Model of an ion on its carrier and first blue sideband with a Stark term: fourth level of a sector

A doublet (σz = ±1, σ₊ = σ₋† = |↑⟩⟨↓|) couples to an untruncated oscillator a. In units of a's quantum,
H = a†a + σz − 0.5σz a†a + 1.5(σ₊ + σ₋) + 1.5(a†σ₊ + aσ₋).
Enclose the fourth-lowest eigenvalue E among the states that H connects to |0,↑⟩ (no quanta).

Bounds are rounded outwards (lower ones down, upper ones up). Gaps come from the printed numbers.

aσ₋ annihilates |0,↑⟩, and σ₋ and a†σ₊ alternately generate |0,↑⟩, |0,↓⟩, |1,↑⟩, |1,↓⟩, |2,↑⟩, …. In this chain d(n) = ⟨n|H|n⟩ and β(n) = ⟨n−1|H|n⟩², counting sites from 0.
|j,↑⟩: d(2j) = j + 1 − 0.5j = 0.5j + 1, β(2j) = 2.25j.
|j,↓⟩: d(2j+1) = j − 1 + 0.5j = 1.5j − 1, β(2j+1) = 2.25.
Thus d = 1, −1, 1.5, 0.5, 2, 2, 2.5, 3.5, … and β = 0, 2.25, 2.25, 2.25, 4.5, 2.25, 6.75, 2.25, ….

For any weight q > 0, a link can lower the energy by at most qψ(n)² + (β/q)ψ(n−1)², by a completed square. So H ≥ diag R, with R(n) = d(n) − q(n) − β(n+1)/q(n+1) and q(0) = 0. For the tail, q(2j) = 0.4j and q(2j+1) = 2.5 give
R(2j) = 0.5j + 1 − 0.4j − 0.9 = 0.1j + 0.1,
R(2j+1) = 1.5j − 1 − 2.5 − 5.625 = 1.5j − 9.125.
Beyond site 16, R(n) ≥ R(18) = 1 ≥ x = −0.144, so there the pivots of H − x, eliminated inwards by p(n) = d(n) − x − β(n+1)/p(n+1), are at least q(n). From q(17) = 2.5, rounding down:
p(16): 5.144 − 2.25/2.5 → 4.244
p(15): 9.644 − 18/4.244 → 5.402
p(14): 4.644 − 2.25/5.402 → 4.227
p(13): 8.144 − 15.75/4.227 → 4.417
p(12): 4.144 − 2.25/4.417 → 3.634
p(11): 6.644 − 13.5/3.634 → 2.929
p(10): 3.644 − 2.25/2.929 → 2.875
p(9): 5.144 − 11.25/2.875 → 1.23
p(8): 3.144 − 2.25/1.23 → 1.314
p(7): 3.644 − 9/1.314 → −3.206
p(6): 2.644 + 2.25/3.206 → 3.345
p(5): 2.144 − 6.75/3.345 → 0.126
p(4): 2.144 − 2.25/0.126 → −15.714
p(3): 0.644 + 4.5/15.714 → 0.93
p(2): 1.644 − 2.25/0.93 → −0.776
p(1): −0.856 + 2.25/0.776 → 2.043
p(0): 1.144 − 2.25/2.043 → 0.042
With three negative pivots, Sylvester's law of inertia allows at most three levels below x, so E ≥ −0.144.

Cutting the chain after site 16 can only raise each level (Ritz). At x = −0.142, rounding up:
p(16): 5.142 → 5.142
p(15): 9.642 − 18/5.142 → 6.142
p(14): 4.642 − 2.25/6.142 → 4.276
p(13): 8.142 − 15.75/4.276 → 4.459
p(12): 4.142 − 2.25/4.459 → 3.638
p(11): 6.642 − 13.5/3.638 → 2.932
p(10): 3.642 − 2.25/2.932 → 2.875
p(9): 5.142 − 11.25/2.875 → 1.229
p(8): 3.142 − 2.25/1.229 → 1.312
p(7): 3.642 − 9/1.312 → −3.217
p(6): 2.642 + 2.25/3.217 → 3.342
p(5): 2.142 − 6.75/3.342 → 0.123
p(4): 2.142 − 2.25/0.123 → −16.15
p(3): 0.642 + 4.5/16.15 → 0.921
p(2): 1.642 − 2.25/0.921 → −0.8
p(1): −0.858 + 2.25/0.8 → 1.955
p(0): 1.142 − 2.25/1.955 → −0.008
Four are negative, so E < −0.142.

Likewise, with more digits and enough sites to converge, for levels 1 to 5:
level | uncoupled | lower | upper
1 | −1 | −2.4784 | −2.4783
2 | 0.5 | −1.6417 | −1.6416
3 | 1 | −0.8650 | −0.8649
4 | 1.5 | −0.1427 | −0.1426
5 | 2 | 0.5296 | 0.5297
Levels 4 and 5 stay at least 0.672 apart.

Levels 3 to 5 have the mean spacing D ≈ 0.697. Each row is a separate certificate, whose pivots keep more digits than the worked ones.
last site kept | lower (pivots) | upper (chain cut there) | gap/D | time
3 | −6.13 (tail) | 3.11 | 13 | 4 ms
5 | −4.63 (tail) | 1.70 | 9.1 | 3 ms
9 | −1.63 (tail) | 0.29 | 2.8 | 3 ms
13 | −0.172 | −0.130 | 0.060 | 4 ms
17 | −0.142715 | −0.142655 | 8.6e-5 | 4 ms
21 | −0.142683503 | −0.142683486 | 2.4e-8 | 4 ms
(tail): set by the least R further out.

The uncertified eigenvector's largest weights are 22% on |5,↑⟩, 16% on |4,↓⟩ and 16% on |2,↓⟩, with ⟨a†a⟩ ≈ 3.67 and ⟨σz⟩ ≈ 0.052.